How low can the energy of Br₂ go?

70 nonrelativistic electrons move in the continuum among 2 fixed point nuclei: two of charge 35. All Coulomb terms are included. E is the infimum of the ground-state energy, in hartrees, over all positions of the nuclei. Bound it by hand.

Final and intermediate bounds are rounded outwards (lower ones down, upper ones up) unless marked ≈, with the constant K rounded down. Gaps come from the printed bounds.

1. The united atom. Drop every repulsion, and give a nucleus of charge Z the share Z/70 of the kinetic energy. The Hamiltonian becomes an average of bare atoms of charge 70, whose shells fill as 2, 8, 18, 32, 10:
E ≥ −2450·(2 + 8/4 + 18/9 + 32/16 + 10/25) = −20580.

2. The nearest nucleus. By Baxter's inequality the whole potential energy is at least −Σ 71/dᵢ, where dᵢ is electron i's distance from the nearest nucleus. The kinetic energy at density ρ is at least K∫ρ^(5/3) (Lieb–Thirring), with K = 2.23 (Frank, Hundertmark, Jex and Nam), and Kρ^(5/3) − Wρ ≥ −cW₊^(5/2) with c = 0.4(0.6/K)^(3/2). Here c ≤ 0.0559. For W = 71/d − 71/0.3, ∫W₊^(5/2) ≤ 2·(5π²/4)·71^(5/2)·√0.3 ≤ 574100, so
E ≥ −0.0559·574100 − 70·71/0.3 ≥ −48660.

3. Teller's theorem. By Lieb and Oxford, Σ 1/rᵢⱼ averages at least the Hartree energy D less 1.68∫ρ^(4/3). Since 1.68ρ^(4/3) ≤ 0.1ρ^(5/3) + 0.84²ρ/0.1, that costs 0.84²·70/0.1 ≤ 494.0 and leaves K = 2.13, with c ≤ 0.0599. What remains is a Thomas–Fermi functional, in which atoms never bind, so each nucleus can be treated alone. The tangent to D at a cloud that screens Z/r to W = Z/(r(1 + ar)²) costs 0.4Z²a, and ∫W^(5/2) = (35π²/32)Z^(5/2)/√a.
Br, with a = 2.8: 0.4·35²·2.8 + 0.0599·(35π²/32)·35^(5/2)/√2.8 ≤ 4173
So E ≥ −2·4173 − 494.0 = −8840.

4. Separate atoms as the trial state. For this bound, take the filling 1s² 2p⁶ 2s² 3d¹⁰ 3s² 3p⁶ 4f⁷, which needn't be the atom's own. Average over determinants and drop exchange. By Newton's theorem each pair repels by at most ⟨1/r⟩ of its later member, so each subshell sees a point charge Z* and can be hydrogenic. Within a nodeless one there is a further factor 1 − C(4n, 2n)/16ⁿ, at most 5/8 for 1s, 0.73 for 2p, 0.78 for 3d and 0.81 for 4f. Some combination of hydrogenic 2p and 3p is orthogonal to the 2p already chosen, and serves as 3p with energy at most −Z*²/18; likewise for 2s and 3s.
Br 1s²: Z* = 35 − 5/16 = 34.6875, energy −2·34.6875²/2 ≤ −1203
Br 2p⁶: Z* = 35 − 2 − 2.5·0.73 = 31.175, energy −6·31.175²/8 ≤ −728
Br 2s²: Z* = 35 − 8 − 0.5 = 26.5, energy −2·26.5²/8 ≤ −175
Br 3d¹⁰: Z* = 35 − 10 − 4.5·0.78 = 21.49, energy −10·21.49²/18 ≤ −256
Br 3s²: Z* = 35 − 20 − 0.5 = 14.5, energy −2·14.5²/18 ≤ −23
Br 3p⁶: Z* = 35 − 22 − 2.5 = 10.5, energy −6·10.5²/18 ≤ −36
Br 4f⁷: Z* = 35 − 28 − 3·0.81 = 4.57, energy −7·4.57²/32 ≤ −4.5
Adding the atoms, E ≤ −2·2425.5 ≤ −4850.

Result: −8840 ≤ E ≤ −4850. Relative to the trial state's total binding, 4850, the gaps are 324% (united atom), 903% (Baxter and Lieb–Thirring) and 82.3% (Teller). Step 1 isn't extensive: for 2 copies of Br₂ the united atom gives −9800·(2 + 8/4 + 18/9 + 32/16 + 50/25 + 30/36) ≈ −106200, below step 2's −97320.